Casimir bounds for Fe₅Mn₄ as a 9-site fragment of the body-centred cubic lattice

Sites 1, 2, 3, 5, 9 are Fe³⁺ (s = 5/2); sites 4, 6, 7, 8 are Mn³⁺ (s = 2). H = Σ J Sᵢ·Sⱼ over 15 bonds (model values, cm⁻¹):
J = 60 on 1–2, 1–3, 2–5, 3–5
J = 30 on 2–7, 3–7, 6–9, 7–9
J = 20 on 1–4, 2–6, 4–6, 4–7, 5–8, 6–8, 7–8
Bound E₀, the lowest of its 4,860,000 energies, by splitting H into solvable pieces.

Bounds are rounded outwards (lower ones down, upper ones up). Gaps, the slack and its shares come from the printed numbers.

If H is a sum of pieces, E₀ is at least the sum of their lowest eigenvalues. S(A) sums the spins on the sites A, so S(A)² = Σ s(s+1) + 2Σ Sᵢ·Sⱼ. Two such spins of sizes a and b, coupled to c (written a ⊗ b → c), have S(A)·S(B) = [c(c+1) − a(a+1) − b(b+1)]/2. Images are under (1 5)(4 8).

Minimizing each bond, E₀ ≥ −4×60×(5/2)×(5/2 + 1) − 3×20×2×(5/2 + 1) − 4×30×2×(5/2 + 1) − 4×20×2×(2 + 1) = −3840. That would need S₇·S(2,3,4,8,9) = −3×7 − 2×6 = −33, below its minimum −25.

A star is a site with some of its neighbours. A linear program shares the couplings among stars:
  20 S₇·S(2,3,4,8,9) ≥ −20×2×(23/2 + 1) = −500
  20 S₆·S(2,4,8,9) ≥ −20×2×(9 + 1) = −400
  20 S₁·S(2,3,4) ≥ −20×(5/2)×(7 + 1) = −400; likewise S₅·S(2,3,8)
  10 S₂·S(1,5,7) ≥ −10×(5/2)×(7 + 1) = −200
  10 S₃·S(1,5,7) ≥ −10×(5/2)×(7 + 1) = −200
  30 S₁·S(2,3) ≥ −30×(5/2)×(5 + 1) = −450; likewise S₅·S(2,3)
  10 S₉·S(6,7) ≥ −10×(5/2)×(4 + 1) = −125
Pairs in several pieces get their full J: 30 + 20 + 10 = 60 on 1–2, 1–3; 20 + 10 = 30 on 2–7, 3–7, 6–9, 7–9 (and pairs equivalent by symmetry). So E₀ ≥ −500 − 400 − 2×400 − 200 − 200 − 2×450 − 125 = −3125. Bicliques such as S(6,7)·S(2,4,8,9) gain nothing.

Any state's mean energy bounds E₀ from above. A collinear state with 2, 3, 4, 8, 9 down satisfies every bond and gives −4×375 − 4×150 − 3×100 − 4×80 = −2720. In a coupled state Sᵢ acts as gᵢS(A) (projection theorem), with g = 1 at first. Joining A to B adds the energy K times the product S(A)·S(B), where K = Σ J gᵢgⱼ over the bonds between them:
  Align S(1,5) to 5: g = 1/2.
  Align S(2,3,4,8) to 9: g = 2/9 for s = 2 and 5/18 for s = 5/2.
  Align S(6,7) to 4: g = 1/2.
  S(1,5) with S(2,3,4,8), 5 ⊗ 9 → 4: product (20 − 30 − 90)/2 = −50, K = 4×60×(5/18)×(1/2) + 2×20×(2/9)×(1/2) = 340/9, energy −17000/9; g scales by (30 − 50)/20 = −1 and 2.
  S(1…5,8) with S₉, 4 ⊗ 5/2 → 13/2: product (48.75 − 20 − 8.75)/2 = 10, K = 0, energy 0; g scales by (20 + 10)/48.75 = 8/13 and 5/13.
  S(1…5,8,9) with S(6,7), 13/2 ⊗ 4 → 5/2: product (8.75 − 48.75 − 20)/2 = −30, K = 20×(40/117)×(1/2) + 2×30×(40/117)×(1/2) + 4×20×(32/117)×(1/2) + 2×30×(5/13)×(1/2) = 470/13, energy −14100/13.
So E₀ ≤ −17000/9 − 14100/13 < −2973.5, with S = 5/2.

method | certified E₀ | relative gap to −3030.4
15 bonds | ≥ −3840.0 | 27%
+ 69 stars | ≥ −3125.0 | 3.1%
+ 25 bicliques | ≥ −3125.0 | 3.1%
+ mixtures of S(A)², S(B)², S(A)·S(B) (0.3 s) | ≥ −3125.0 | 3.1%
SDP, ⟨O†O⟩ ≥ 0 for O linear in the spins (24 moments, <0.1 s) | ≥ −3884.3 | 28%
SDP, O quadratic (402 moments, 0.3 s) | ≥ −3033.0 | 0.086%
collinear | ≤ −2720.0 | 10%
coupled | ≤ −2973.5 | 1.9%
matrix-product state (80 multiplets kept, S = 5/2, 2 s) | ≤ −3030.4 | 0

Uncertified ⟨Sᵢ·Sⱼ⟩, averaged over images, in the matrix-product state (coupled state in brackets): −7.13 (−6.94) on 1–2, −7.21 (−6.94) on 1–3, −5.23 (−5.56) on 1–4, −4.91 (−5.13) on 2–6, −5.19 (−5.13) on 2–7, −5.18 (−5.13) on 3–7, −4.41 (−4.10) on 4–6, −4.31 (−4.10) on 4–7, −5.85 (−5.77) on 6–9, −5.56 (−5.77) on 7–9. The last split's slack, −3030.4 + 3125 = 94.6, divides among its pieces by how far their means in that state (from unrounded correlations) exceed their minima:
piece | mean | minimum | share with images
30 S₁·S(2,3) | −430.2 | −450 | 42%
20 S₁·S(2,3,4) | −391.5 | −400 | 18%
10 S₉·S(6,7) | −114 | −125 | 12%
20 S₇·S(2,3,4,8,9) | −491.1 | −500 | 9%
20 S₆·S(2,4,8,9) | −391.5 | −400 | 9%
10 S₂·S(1,5,7) | −194.6 | −200 | 6%
10 S₃·S(1,5,7) | −195.9 | −200 | 4%